Testing the correlations of five spins 3/2

Let Cᵢⱼ = 4⟨Sᵢ·Sⱼ⟩, with ħ = 1. Does any state have these values?
  (a) C₁₂ = −9.7, C₁₃ = −8.7, C₁₄ = 0.7, C₁₅ = 0.7, C₂₃ = 1.2, C₂₄ = −4.2, C₂₅ = −8.7, C₃₄ = −7.2, C₃₅ = −5.2, C₄₅ = −3.8
  (b) C₁₂ = −4.7, C₁₃ = −6.7, C₁₄ = −10, C₁₅ = 1.2, C₂₃ = −0.6, C₂₄ = 0.7, C₂₅ = −13.7, C₃₄ = 3.2, C₃₅ = −2.4, C₄₅ = −3.2
  (c) C₁₂ = −13.5, C₁₃ = −1.8, C₁₄ = −9.5, C₁₅ = −1.9, C₂₃ = −6.7, C₂₄ = 2, C₂₅ = 0.4, C₃₄ = 0.3, C₃₅ = −14.4, C₄₅ = −0.6

(a) Each lies in a pair's range, [−15, 9]. The total spin S of a group fixes Σ Sᵢ·Sⱼ over its pairs at [S(S+1) − Σ s(s+1)]/2, and two groups with largest spins a ≥ b have a scalar product of at least −b(a + 1). So sums of C have floors, which the tables test on each group of sites.

For three sites, the sum over all pairs is at least 4·(3/4 − 3·(15/4))/2, at S = 1/2. The sum from each site in turn to the rest, such as C₁₂ + C₁₃, is at least 4·(−3/2)·4.
sites | all pairs ≥ −21 | each site with the rest ≥ −24
1 2 3 | −17.2 | −18.4, −8.5, −7.5
1 2 4 | −13.2 | −9, −13.9, −3.5
1 2 5 | −17.7 | −9, −18.4, −8
1 3 4 | −15.2 | −8, −15.9, −6.5
1 3 5 | −13.2 | −8, −13.9, −4.5
1 4 5 | −2.4 | 1.4, −3.1, −3.1
2 3 4 | −10.2 | −3, −6, −11.4
2 3 5 | −12.7 | −7.5, −4, −13.9
2 4 5 | −16.7 | −12.9, −8, −12.5
3 4 5 | −16.2 | −12.4, −11, −9

For four sites, the sum over all pairs is at least 4·(0 − 4·(15/4))/2, at S = 0. The sum from each site in turn to the rest, such as C₁₂ + C₁₃ + C₁₄, is at least 4·(−3/2)·(11/2). The three ways of splitting them into two pairs give sums such as C₁₃ + C₁₄ + C₂₃ + C₂₄, of at least 4·(−3)·4.
sites | all pairs ≥ −30 | each site with the rest ≥ −33 | two against two ≥ −48
1 2 3 4 | −27.9 | −17.7, −12.7, −14.7, −10.7 | −11, −15, −29.8
1 2 3 5 | −30.4 | −17.7, −17.2, −12.7, −13.2 | −15.5, −13, −32.3
1 2 4 5 | −25 | −8.3, −22.6, −7.3, −11.8 | −11.5, −17, −21.5
1 3 4 5 | −23.5 | −7.3, −21.1, −10.3, −8.3 | −11, −19, −17
2 3 4 5 | −27.9 | −11.7, −11.2, −15.2, −17.7 | −25.3, −18.5, −12

So no state has them: C₁₂ + C₁₃ + C₁₅ + C₂₃ + C₂₅ + C₃₅ = −9.7 − 8.7 + 0.7 + 1.2 − 8.7 − 5.2 = −30.4 is 1.3% beyond its floor.

(b) Each lies in a pair's range, [−15, 9].

sites | all pairs ≥ −21 | each site with the rest ≥ −24
1 2 3 | −12 | −11.4, −5.3, −7.3
1 2 4 | −14 | −14.7, −4, −9.3
1 2 5 | −17.2 | −3.5, −18.4, −12.5
1 3 4 | −13.5 | −16.7, −3.5, −6.8
1 3 5 | −7.9 | −5.5, −9.1, −1.2
1 4 5 | −12 | −8.8, −13.2, −2
2 3 4 | 3.3 | 0.1, 2.6, 3.9
2 3 5 | −16.7 | −14.3, −3, −16.1
2 4 5 | −16.2 | −13, −2.5, −16.9
3 4 5 | −2.4 | 0.8, 0, −5.6

sites | all pairs ≥ −30 | each site with the rest ≥ −33 | two against two ≥ −48
1 2 3 4 | −18.1 | −21.4, −4.6, −4.1, −6.1 | −16.6, −12.1, −7.5
1 2 3 5 | −26.9 | −10.2, −19, −9.7, −14.9 | −19.8, −6.5, −27.5
1 2 4 5 | −29.7 | −13.5, −17.7, −12.5, −15.7 | −21.8, −6, −31.6
1 3 4 5 | −17.9 | −15.5, −5.9, −10, −4.4 | −8, −5.5, −22.3
2 3 4 5 | −16 | −13.6, 0.2, 0.7, −19.3 | −12.2, −14.3, −5.5

For five sites, the sum over all pairs is at least 4·(3/4 − 5·(15/4))/2, at S = 1/2. The sum from each site in turn to the rest, such as C₁₂ + C₁₃ + C₁₄ + C₁₅, is at least 4·(−3/2)·7.
sites | all pairs ≥ −36 | each site with the rest ≥ −42
1 2 3 4 5 | −36.2 | −20.2, −18.3, −6.5, −9.3, −18.1

So no state has them: C₁₂ + C₁₃ + C₁₄ + C₁₅ + C₂₃ + C₂₄ + C₂₅ + C₃₄ + C₃₅ + C₄₅ = −4.7 − 6.7 − 10 + 1.2 − 0.6 + 0.7 − 13.7 + 3.2 − 2.4 − 3.2 = −36.2 is 0.56% beyond its floor.

(c) Each lies in a pair's range, [−15, 9].

sites | all pairs ≥ −21 | each site with the rest ≥ −24
1 2 3 | −22 | −15.3, −20.2, −8.5
1 2 4 | −21 | −23, −11.5, −7.5
1 2 5 | −15 | −15.4, −13.1, −1.5
1 3 4 | −11 | −11.3, −1.5, −9.2
1 3 5 | −18.1 | −3.7, −16.2, −16.3
1 4 5 | −12 | −11.4, −10.1, −2.5
2 3 4 | −4.4 | −4.7, −6.4, 2.3
2 3 5 | −20.7 | −6.3, −21.1, −14
2 4 5 | 1.8 | 2.4, 1.4, −0.2
3 4 5 | −14.7 | −14.1, −0.3, −15

So no state has them: C₁₂ + C₁₃ + C₂₃ = −13.5 − 1.8 − 6.7 = −22 is 4.8% beyond its floor.